A spin-6 Bose gas with collision energies 0, 5, 4, 4, 4, 6, 8: bounds for all particle numbers

N bosons of spin f = 6 share one spatial mode, so each has 13 states. With n_F the number of pairs of total spin F = 0, 2, 4, 6, 8, 10, 12,
H = 5 n₂ + 4 n₄ + 4 n₆ + 4 n₈ + 6 n₁₀ + 8 n₁₂.
Bound the ground-state energy E_N for every N, and the energy per pair e = lim 2E_N/N².

Bounds are rounded outwards (lower ones down, upper ones up), and the certificate's constant and x_F terms down. Gaps and percentages come from the printed numbers, and pair fractions are rounded to sum to 1.

The energy per pair is linear in the fractions x_F of pairs with each F, and any condensate bounds it from above. In one Zeeman state the x_F are squared Clebsch–Gordan coefficients, and the energies are about 8 for |6⟩, 7.043 for |5⟩, 6.143 for |4⟩, 5.838 for |3⟩, 5.688 for |2⟩, 5.761 for |1⟩ and 5.382 for |0⟩. The lowest has x = (1/13, 14/143, 252/2431, 400/3553, 350/2717, 15876/96577, 30492/96577). Among all superpositions of two Zeeman states, the following have the two lowest interior minima. The state √p |4⟩ + √(1 − p) |−4⟩ has at most 6.14319 p² + 6.14319 (1 − p)² + 7.37365 p(1 − p), which is at most 4.9151 at p = 1/2. The state √p |3⟩ + √(1 − p) |−3⟩ has at most 5.83817 p² + 5.83817 (1 − p)² + 8.78764 p(1 − p), which is at most 5.1160 at p = 1/2. Varying all 13 amplitudes gives e ≤ 4.9053, with x ≈ (0.077, 0, 0.136, 0.002, 0.383, 0.198, 0.204).

For k = 1, …, 12, the rank-k multipole's square, N + 2 Σ R_k(F) n_F with the 6j symbol R_k(F) = 13{6 6 F; 6 6 k}, isn't negative. So G_k = Σ R_k(F) x_F ≥ −1/(N − 1), which tends to 0. Minimizing over the x_F under such conditions bounds e from below. Start from e ≥ 0 at x₀ = 1, and each time impose the violated one that gains most. Only the closest runners-up are named, and bounds come from the unrounded minima.
1. G₁ = (−42 x₀ − 39 x₂ − 32 x₄ − 21 x₆ − 6 x₈ + 13 x₁₀ + 36 x₁₂)/42 is −1 there. Imposing G₁ ≥ 0 gives e ≥ 4.3076, at x₀ = 6/13 and x₁₂ = 7/13. In its place, G₇ (which was −1.0) would give 3.7160, G₉ (which was −1.0) would give 3.0642 and G₅ (which was −1.0) would give 2.7718.
2. G₅ = (−5236 x₀ − 578 x₂ + 2320 x₄ − 903 x₆ − 930 x₈ + 1749 x₁₀ + 484 x₁₂)/5236 is −7/17 there. Imposing G₅ ≥ 0 gives e ≥ 4.5698, at x₀ = 16/65, x₁₀ = 84/115 and x₁₂ = 7/299. In its place, G₁₁ (which was −0.46) would give 4.5589, G₇ (which was −0.46) would give 4.5376 and G₉ (which was −0.46) would give 4.4759.
3. G₃ = (−308 x₀ − 184 x₂ + 19 x₄ + 140 x₆ + 58 x₈ − 132 x₁₀ + 121 x₁₂)/308 is −0.55 there. Imposing G₃ ≥ 0 gives e ≥ 4.6914, at x₄ ≈ 0.025, x₈ ≈ 0.649, x₁₀ ≈ 0.307 and x₁₂ ≈ 0.019. In its place, G₁₁ (which was −0.25) would give 4.6539.
4. G₂ = (770 x₀ + 609 x₂ + 280 x₄ − 105 x₆ − 370 x₈ − 275 x₁₀ + 484 x₁₂)/770 is −0.400 there. Imposing G₂ ≥ 0 gives e ≥ 4.9038, at x₀ ≈ 0.077, x₄ ≈ 0.137, x₈ ≈ 0.385, x₁₀ ≈ 0.197 and x₁₂ ≈ 0.204. In its place, G₆ (which was −0.096) would give 4.7610.
All 12 now hold. As Σ x_F = 1,
5 x₂ + 4 x₄ + 4 x₆ + 4 x₈ + 6 x₁₀ + 8 x₁₂ ≥ 4.90387 + 2.7167 G₁ + 2.111 G₅ + 0.60726 G₃ + 0.53108 G₂ + 2.79455 x₂ + 0.61493 x₆,
so for every N, 4.90387 N(N − 1) − 5.96604 N ≤ 2E_N ≤ 4.9053 N(N − 1). This certificate is rounded.

Unrounded, the best condensate has, for k ≤ 8, G₁ ≈ 0, G₂ ≈ 0, G₃ ≈ 0, G₄ ≈ 0.20, G₅ ≈ 0, G₆ ≈ 0.0023, G₇ ≈ 0, G₈ ≈ 0.29. With its energy rounded up to 4.9053, the excess of 0.00143 over 4.90387 comes from the certificate's terms (multiplier times value in the unrounded state), led by 0.61493·0.00225 for x₆ (97%). The other 3% is rounding.

Any q of the bosons have at least the q-particle ground energy, so that energy per pair also bounds e. It can be taken for the plain H, or after subtracting the best multiples of the G_k.
q | levels | e ≥, plain | e ≥, with G_k | gap | time
2 | 7 | 0.0000 | 4.9038 | 0.23% | 2 ms
3 | 25 | 3.2963 | 4.9038 | 0.23% | 0.2 s
4 | 86 | 3.2963 | 4.9039 | 0.21% | 0.9 s
6 | 676 | 3.9540 | 4.9045 | 0.12% | 11 s
Gaps are shares of 39/7 − 4.9053, the gain over the mean pair energy. So 4.9045 ≤ e ≤ 4.9053, with the lower bound from the row q = 6, whose own certificate isn't printed. With the energy capped at that upper bound, the linear program proves that the optimal condensate has 0.076 ≤ x₀ and a spin per boson, √(42 G₁), of at most 0.14.

At finite N, the bounds on E_N are:
N | ≥ (same certificate) | ≥ (linear program at this N) | ≤ (diagonalization) | ≤ (condensate)
4 | 17.4 | 18.6 | 19.8 | 29.5
5 | 34.1 | 35.0 | 39.6 | 49.1
6 | 55.6 | 56.0 | 59.4 | 73.6
8 | 113.4 | 113.4 | 118.6 | 137.4
9 | 149.6 | 149.6 | 158.0 | 176.6